Two spinless fermions in a triple well, in one dimension

Two spinless fermions (ħ = m = 1) move in the continuum on the whole line, in the potential v(x) = −4 exp(−(x + 2.75)²) − 4 exp(−(x − 0.25)²) − 5 exp(−(x − 2.75)²). They have the Rydberg-dressed repulsion w(r) = 0.5/[1 + (r/2)⁶]. E is the lowest level, and E′ the second level.

Bounds, including those on v and orbital energies, are rounded outwards (lower ones down, upper ones up). Gaps come from the printed numbers.

Cutting the line at ±7 with Neumann conditions can only lower E, and v ≥ −0.001 outside. With one or two particles out there, their repulsion dropped and the rest bounded as below, the energy is at least −3.662 − 0.001 = −3.663 or −2 × 0.001 = −0.002. So a lower bound for |x| < 7 holds on the whole line, up to −3.663.

Inside the cuts, orbitals 1 to 4 have energies of at least −3.6614, −2.8594, −2.7742, −1.5236. Dropping w gives E ≥ −3.6614 − 2.8594 = −6.5208.

A preliminary trial state gives E ≤ −6.45. Bazley's inequality w ≥ P[P(w + c)⁻¹P]⁻¹P − c holds for any projection P and shift c > 0. If P keeps the orbital products with energy under the cutoff −6.45 + c, all others stay at or above −6.45, and a finite matrix gives the bound. For the orbitals (1,2) alone, ⟨w⟩ ≈ 0.160 − 0.008 ≈ 0.152 would become 1/0.6100 − 1.5 ≈ 0.139 at c = 1.5. The cutoff −4.95 keeps (1,2), (1,3), (1,4) and (2,3), where 1/(w + 1.5) ≈ [[0.610, −0.021, 0.023, −0.001], [−0.021, 0.657, 0.010, 0.002], [0.023, 0.010, 0.540, −0.0004], [−0.001, 0.002, −0.0004, 0.637]]. From unrounded entries and orbital energies, H becomes [[−6.377, 0.055, −0.071, 0.003], [0.055, −6.412, −0.032, −0.004], [−0.071, −0.032, −4.830, 0.001], [0.003, −0.004, 0.001, −5.563]], which gives −6.453. The final trial state's main configurations in the first eight orbitals have these uncertified weights.
orbitals | energy | in that matrix's lowest state | in the final trial state
(1,3) | −3.6614 − 2.7742 = −6.4356 | 0.6474 | 0.6536
(1,2) | −3.6614 − 2.8594 = −6.5208 | 0.3525 | 0.3461
all others | – | 0.0001 | 0.0003

Rayleigh–Ritz with walls at ±7 gives upper bounds, and gaps are relative to w's effect, 0.0689.
c | cutoff | Neumann states | lower | upper | gap | time
1.5 | −4.95 | 4 | −6.45209 | −6.45148 | 0.89% | 40 ms
3 | −3.45 | 12 | −6.451903 | −6.451846 | 0.083% | 50 ms
5 | −1.45 | 33 | −6.451889 | −6.451875 | 0.020% | 50 ms
Neumann cuts at ±3 give −7.258 inside but only −9.400 outside, and walls there give −4.865. Neumann cuts at ±5 give −6.453 inside and −3.694 outside, and walls there give −6.450. Altogether −6.451889 ≤ E ≤ −6.451875.

The same method encloses the other states.
state | bound without w (inside the cuts) | main orbitals and weight | lower | upper | minus E
second level | −6.4356 | (1,2), 65% | −6.3383551 | −6.3383526 | [0.1135199, 0.1135364]
third level | −5.6336 | (2,3), over 99% | −5.5620028 | −5.5619930 | [0.8898722, 0.8898960]

Other repulsions give:
w | E | E′ − E
0.05/[1 + (r/2)⁶] | [−6.50609, −6.50608] | [0.07344, 0.07346]
0.125/[1 + (r/2)⁶] | [−6.48686, −6.48684] | [0.06086, 0.06089]
0.25/[1 + (r/2)⁶] | [−6.46563, −6.46562] | [0.06051, 0.06053]
0.75/[1 + (r/2)⁶] | [−6.44766, −6.44765] | [0.18100, 0.18102]